Levels of the one-dimensional well 2e^(−|x|) − e^(−2|x|), from integrals of the potential

On the whole line, H = −d²/dx² − g v(x), with v = 2e^(−|x|) − e^(−2|x|). Write its levels as −κ², with κ₁ > κ₂ > …. Bound κ₁ for g = 0.1, 0.3, 0.8, 1.5, 2.5 and 8, using only integrals of v and its derivatives. Relative errors are in brackets.

Bounds are rounded outwards (lower ones down, upper ones up). Percentages come from the printed numbers.

The Faddeev–Zakharov trace identities say that Σκ = I₁ + m₀, Σκ³ = I₃ − 3m₂, Σκ⁵ = I₅ + 5m₄ and Σκ⁷ = I₇ − 7m₆. The I are the Korteweg–de Vries integrals below, and mₙ = −∫₀^∞ kⁿ ln|t(k)| dk/π, where t is the transmission amplitude. Since |t| ≤ 1, the mₙ are moments of a positive measure, and dropping them gives bounds that alternate in direction.

Here, for x > 0, v′ = 2e^(−2x) − 2e^(−x) and v″ = 2e^(−x) − 4e^(−2x). Over the whole line, and enclosed in interval arithmetic,
∫v = 3
∫v² = 11/6 ≈ 1.8333333
∫v³ = 7/5 = 1.4
∫v⁴ = 163/140 ≈ 1.164286
∫v′² = 2/3 ≈ 0.66666667
∫vv′² = 2/5 = 0.4
∫v″² = 4/3 ≈ 1.3333333

I₁ = (1/4)∫gv ≈ 0.7500000g
I₃ = (3/16)∫g²v² ≈ 0.3437500g²
I₅ = (5/32)∫(g³v³ − g²v′²/2) ≈ 0.2187500g³ − 0.05208333g²
I₇ = (35/256)∫(g⁴v⁴ − 2g³vv′² + g²v″²/5) ≈ 0.1591797g⁴ − 0.1093750g³ + 0.03645833g²

For g ≤ 0.8 there is exactly one level: I₁ > 0 requires one, a wall at x = 0 removes at most one, and a validated node count finds none on either side of it. So κ₁ lies above I₁ and I₅^(1/5) (if I₅ > 0), and below I₃^(1/3) and I₇^(1/7). Cauchy–Schwarz does better: m₂² ≤ m₀m₄ raises the lower bound, and m₄² ≤ m₂m₆ lowers the upper one. Errors are measured from the middle of the node count's interval.
- g = 0.1: the four integrals are about 0.0750000, 0.00343750, −0.000302083 and 0.000271126. So κ₁ is above 0.075 (39%), and below 0.151 (22%) and 0.310 (150%). Cauchy–Schwarz leaves 0.088 (29%) to 0.145 (17%), and node counting gives 0.1239 < κ₁ < 0.1240.
- g = 0.3: the four integrals are about 0.225000, 0.0309375, 0.00121875 and 0.00161748. So κ₁ is above 0.225 (25%) and 0.261 (13%), and below 0.314 (4.7%) and 0.400 (33%). Cauchy–Schwarz leaves 0.283 (5.6%) to 0.3086 (2.9%), and node counting gives 0.29989 < κ₁ < 0.29990.
- g = 0.8: the four integrals are about 0.600000, 0.220000, 0.0786667 and 0.0325333. So κ₁ is above 0.6000 (0.50%) and 0.6013 (0.28%), and below 0.60369 (0.11%) and 0.614 (1.8%). Cauchy–Schwarz leaves 0.60227 (0.12%) to 0.60333 (0.053%), and node counting gives 0.603011 < κ₁ < 0.603012.

With any number of levels, κ₁³ ≤ I₃, κ₁⁷ ≤ I₇ and κ₁² ≥ I₅/I₃. If κ₁³ has to exceed I₃/2, then κ₁⁵ + (I₃ − κ₁³)^(5/3) ≥ I₅ is stronger.
- g = 1.5: the four integrals are about 1.12500, 0.773438, 0.621094 and 0.518738. So κ₁ is below 0.9180 (0.99%) and 0.9105 (0.17%), and above 0.896 (1.4%) and 0.90858 (0.044%). As I₁ exceeds the best upper bound, there are at least two levels. Node counting gives 0.908982 < κ₁ < 0.908983, and numerically κ ≈ 0.9090 and 0.2745, whose cubes make up 99.8% of I₃.
- g = 2.5: the four integrals are about 1.87500, 2.14844, 3.09245 and 4.73684. So κ₁ is below 1.291 (3.5%) and 1.2489 (0.11%), and above 1.199 (3.9%) and 1.24735 (0.014%). As I₁ exceeds the best upper bound, there are at least two levels. Node counting gives 1.247525 < κ₁ < 1.247526, and numerically κ ≈ 1.24753, 0.590550 and 0.0655123, whose cubes make up 99.97% of I₃.
- g = 8: the four integrals are about 6.00000, 22.0000, 108.667 and 598.333. So κ₁ is below 2.81 (14%) and 2.493 (1.3%), and above 2.22 (9.8%). As I₁ exceeds twice the best upper bound, there are at least three levels. Node counting gives 2.4598 < κ₁ < 2.4599, and numerically κ ≈ 2.4598, 1.7519, 1.1525, 0.59221 and 0.075599, whose cubes make up all but at most 0.01% of I₃.